Bounds on the spin states of a dimer of corner-sharing t₂g ions with two electrons

The cluster has six orbitals and two electrons, with model parameters in eV:
- ion A: orbitals xz, yz and xy at ε = 0; U = 5, J = 0.8
- ion B: orbitals xz, yz and xy at ε = −0.5; U = 5, J = 0.8
Each atom has Σ εᵢnᵢ + U Σ nᵢ↑nᵢ↓, plus Kanamori's (U − 5J/2)nᵢnⱼ − 2J Sᵢ·Sⱼ + J(c†ᵢ↑c†ᵢ↓cⱼ↓cⱼ↑ + h.c.) for each pair of its orbitals. The hopping −t Σσ (c†ᵢσ cⱼσ + h.c.) has t = 0.3 for A(xz)–B(xz) and A(yz)–B(yz).

E(S) is this finite model's lowest energy with total spin S, measured from −0.5 eV, the rounded minimum without hopping. Which spin is lowest, and how much of the Hilbert space does a proof need?

Bounds are rounded outwards (lower ones down, upper ones up, after a tiny safety margin that can shift even round values). Unless stated otherwise, differences and percentages come from the printed numbers, and those marked ≤ are rounded up.

Write n(s) for an atom with n electrons and spin s. The atomic multiplets used below are
- A: 0(0) at 0; 1(1/2) at 0; 2(1) at 2.6; 2(0) at 4.2 and 6.6
- B: 0(0) at 0; 1(1/2) at −0.5; 2(1) at 1.6; 2(0) at 3.2 and 5.6

Sort the states of spin S into classes by the multiplet on each atom. If a state's parts have lengths xₖ, then ⟨H⟩ ≥ Σ fₖxₖ² − 2Σ τₖₗxₖxₗ, where fₖ is class k's atomic energy and τₖₗ, for l < k, is the norm of the hopping between two classes. So this comparison matrix's lowest eigenvalue bounds E(S) from below. H also conserves the parity of the electron count in each of {A(xz), B(xz)}, {A(yz), B(yz)}, A(xy) and B(xy), so each parity sector can have its own matrix, and E(S) is at least the least of their bounds. Numerically a lowest state lies in (even, even, even, even) for S = 0 and (odd, odd, even, even) for S = 1. There the matrix has five classes for S = 0 and three classes for S = 1.

class | A B | f | τ to earlier rows, S = 0 | τ to earlier rows, S = 1 | x² at the bound, S = 1 | true weight
1 | 1(1/2) 1(1/2) | 0 | – | – | 0.950 | 0.950
2 | 0(0) 2(1) | 2.1 | no such state | 0.424 to 1 | 0.034 | 0.034
3 | 2(1) 0(0) | 3.1 | no such state | 0.424 to 1 | 0.016 | 0.016
4 | 0(0) 2(0) | 3.7 | 0.424 to 1 | no such state | – | –
5 | 2(0) 0(0) | 4.7 | 0.424 to 1 | no such state | – | –
6 | 0(0) 2(0) | 6.1 | 0.346 to 1 | no such state | – | –
7 | 2(0) 0(0) | 7.1 | 0.346 to 1 | no such state | – | –

With their entries unrounded, the matrices' lowest eigenvalues are at least −0.1204 and −0.1362. Next, keep all states below a cut in f. Alone they give an upper bound. Keeping their coupling to the rest, whose own block is replaced by floors from its comparison matrix, gives a lower bound. For S = 1 the cuts keep 9, 12 and 15 of 15 states. The last row is a verified diagonalization, and the others took 0.05 s in all.

method | E(0) | E(1)
classes by charge alone | ≥ −0.086 | ≥ −0.137
classes by multiplet | ≥ −0.121 | ≥ −0.137
classes by multiplet and parity | ≥ −0.121 | ≥ −0.137
cut at 1 eV | [−0.086, 0.001] | [−0.137, 0.001]
cut at 3 eV | [−0.086, 0.001] | [−0.137, −0.082]
cut at 6 eV | [−0.086, −0.085] | [−0.137, −0.136]
all states | [−0.0852, −0.0851] | [−0.1362, −0.1361]

For S = 1 the multiplet bound in the sector shown is tight to 10⁻⁶ eV before rounding. Finer classes needn't help: for S = 0, splitting the charge classes by multiplet lowers the bound. The ground state is a triplet, and the singlet is 50.9 to 51.1 meV higher. Given its upper bound, the rows down to classes by charge alone already exclude the other spin shown.

With every hopping scaled, the bound by multiplet and parity and a numerical eigenvector give these brackets.

factor | E(0) | E(1) | width/|E(1)|
0.25 | [−0.0078, −0.0054] | [−0.00896, −0.00895] | ≤0.12%
0.5 | [−0.0307, −0.0216] | [−0.03543, −0.03542] | ≤0.03%
1.5 | [−0.263, −0.187] | [−0.28903, −0.28902] | ≤0.01%
2 | [−0.451, −0.322] | [−0.48017, −0.48016] | ≤0.01%